A sum of squares for a Heisenberg magnet on a graph of six sites and seven bonds

Site i has spin sᵢ and spin vector Sᵢ (ħ = 1). Enclose the lowest eigenvalue E₀ of
  (a) H = 3S₁·S₂ + 2S₁·S₃ + 2S₂·S₄ + 2S₃·S₄ + 2S₃·S₅ + 2S₄·S₅ + 3S₅·S₆, with all spins 1/2
  (b) H = 2S₁·S₂ + 4S₁·S₃ + 4S₂·S₄ + S₃·S₄ + S₃·S₅ + S₄·S₅ + 2S₅·S₆, with all spins 1/2

Bounds are rounded outwards (lower ones down, upper ones up). Percentages come from the rounded numbers as printed.

(a) The aim is to write the energy as a constant plus squares A†A, whose means cannot be negative. Write [i j] for 4Sᵢ·Sⱼ. For spins ½, [i j]² = 3 − 2[i j] and [i j][j k] + [j k][i j] = 2[i k]. H is unchanged by the site permutation (1 2)(3 4). Average the ground state over the group that this generates, and write ≃ between operators that then have equal means. Let K = 4H ≃ 3[1 2] + 4[1 3] + 2[3 4] + 4[3 5] + 3[5 6], and take
  A₁ = 9 + 2[1 2] + 2[2 4] + [2 6]
    A₁² = 108 + 28[1 2] + 28[2 4] + 16[2 6] + 8[1 4] + 4[1 6] + 4[4 6] ≃ 108 + 28[1 2] + 28[1 3] + 20[1 6] + 8[1 4] + 4[3 6]
  A₂ = 9 + [1 3] − 4[2 3] + 2[3 4]
    A₂² = 144 + 16[1 3] − 104[2 3] + 28[3 4] − 8[1 2] + 4[1 4] − 16[2 4] ≃ 144 − 100[1 4] + 28[3 4] − 8[1 2]
  A₃ = [1 6] + [2 6] + [3 6] + [4 6]
    A₃² = 12 − 2[1 6] + 2[1 2] + 2[1 3] + 2[1 4] − 2[2 6] + 2[2 3] + 2[2 4] − 2[3 6] + 2[3 4] − 2[4 6] ≃ 12 − 4[1 6] + 2[1 2] + 4[1 3] + 4[1 4] − 4[3 6] + 2[3 4]
  A₄ = 10 + 2[3 5] + 2[4 5] + 3[5 6]
    A₄² = 151 + 32[3 5] + 32[4 5] + 42[5 6] + 8[3 4] + 12[3 6] + 12[4 6] ≃ 151 + 64[3 5] + 42[5 6] + 8[3 4] + 24[3 6]
Let W = 4A₁² + A₂² + 20A₃² + 3A₄², and compare it with the energy term by term:
operator | coefficient in W | in 48K
[1 2] | 4·28 − 8 + 20·2 = 144 | 144
[1 3] | 4·28 + 20·4 = 192 | 192
[3 4] | 28 + 20·2 + 3·8 = 92 | 96
[3 5] | 3·64 = 192 | 192
[5 6] | 3·42 = 126 | 144
[1 6] | 4·20 + 20·(−4) = 0 | 0
[1 4] | 4·8 − 100 + 20·4 = 12 | 0
[3 6] | 4·4 + 20·(−4) + 3·24 = 8 | 0
1 | 4·108 + 144 + 20·12 + 3·151 = 1269 | 0
So 48K ≃ W − 1269 + 4[3 4] + 18[5 6] − 12[1 4] − 8[3 6]. As ⟨W⟩ ≥ 0 and each bracket is −3 or 1, 4E₀ ≥ (−1269 − 12 − 54 − 12 − 8)/48 = −1355/48 ≥ −28.2292.

For an upper bound, take 3a + 2b, where a = (1,2)(3,4)(5,6), b = (1,3)(2,4)(5,6) are products of singlets (↑↓ − ↓↑)/√2. Between two of them, Sᵢ·Sⱼ is −3/4 or 3/4 times the overlap if their bonds link i to j in an odd or even number of steps, and otherwise 0. So
  ⟨a|H|a⟩ = (3/4)(−3 − 2 − 3) = −6
  ⟨a|b⟩ = 1/2, ⟨a|H|b⟩ = (3/8)(−3 − 2 − 2 − 2 − 3) = −9/2
  ⟨b|H|b⟩ = (3/4)(−2 − 2 − 3) = −21/4
and ⟨H⟩ = [9·(−6) + 12·(−9/2) + 4·(−21/4)]/[9 + 12·(1/2) + 4] = −129/19 ≤ −6.7894.

Hence −7.0573 ≤ E₀ ≤ −6.7894, a gap of 3.9% of the trial energy's depth below the spectrum's mean (at 0). Numerically (uncertified) E₀ ≈ −6.8445, so the lower bound has 79% of the slack.

(b) Average as before. Let K = 4H ≃ 2[1 2] + 8[1 3] + [3 4] + 2[3 5] + 2[5 6], and take
  A₁ = 9 + [3 5] + 3[5 6]
    A₁² = 111 + 16[3 5] + 36[5 6] + 6[3 6]
  A₂ = 9 + [1 2] + 3[1 3] + [1 6]
    A₂² = 114 + 16[1 2] + 36[1 3] + 16[1 6] + 6[2 3] + 2[2 6] + 6[3 6] ≃ 114 + 16[1 2] + 36[1 3] + 18[1 6] + 6[1 4] + 6[3 6]
  A₃ = [1 6] + [2 6] + [3 6] + [4 6]
    A₃² = 12 − 2[1 6] + 2[1 2] + 2[1 3] + 2[1 4] − 2[2 6] + 2[2 3] + 2[2 4] − 2[3 6] + 2[3 4] − 2[4 6] ≃ 12 − 4[1 6] + 2[1 2] + 4[1 3] + 4[1 4] − 4[3 6] + 2[3 4]
  A₄ = 6[1 2] + 11[1 4] + 6[1 5] + 5[1 6]
    A₄² = 654 − 72[1 2] + 132[2 4] + 72[2 5] + 60[2 6] − 242[1 4] + 132[4 5] + 110[4 6] − 72[1 5] + 60[5 6] − 50[1 6] ≃ 654 − 72[1 2] + 132[1 3] + 10[1 6] − 242[1 4] + 132[3 5] + 110[3 6] + 60[5 6]
Let W = 3A₁² + 10A₂² + 47A₃² + A₄²:
operator | in W | in 90K
[1 2] | 10·16 + 47·2 − 72 = 182 | 180
[1 3] | 10·36 + 47·4 + 132 = 680 | 720
[3 4] | 47·2 = 94 | 90
[3 5] | 3·16 + 132 = 180 | 180
[5 6] | 3·36 + 60 = 168 | 180
[3 6] | 3·6 + 10·6 + 47·(−4) + 110 = 0 | 0
[1 6] | 10·18 + 47·(−4) + 10 = 2 | 0
[1 4] | 10·6 + 47·4 − 242 = 6 | 0
1 | 3·111 + 10·114 + 47·12 + 654 = 2691 | 0
So 90K ≃ W − 2691 − 2[1 2] + 40[1 3] − 4[3 4] + 12[5 6] − 2[1 6] − 6[1 4]. Thus 4E₀ ≥ (−2691 − 2 − 120 − 4 − 36 − 2 − 6)/90 = −2861/90 ≥ −31.7889.

For an upper bound, take a + 4b, where a = (1,2)(3,4)(5,6), b = (1,3)(2,4)(5,6). So
  ⟨a|H|a⟩ = (3/4)(−2 − 1 − 2) = −15/4
  ⟨a|b⟩ = 1/2, ⟨a|H|b⟩ = (3/8)(−2 − 4 − 4 − 1 − 2) = −39/8
  ⟨b|H|b⟩ = (3/4)(−4 − 4 − 2) = −15/2
and ⟨H⟩ = [−15/4 + 8·(−39/8) + 16·(−15/2)]/[1 + 8·(1/2) + 16] = −31/4 = −7.75.

Hence −7.9473 ≤ E₀ ≤ −7.75, a gap of 2.5% of the trial energy's depth below the spectrum's mean (at 0). Numerically E₀ ≈ −7.7939, so the lower bound has 78% of the slack.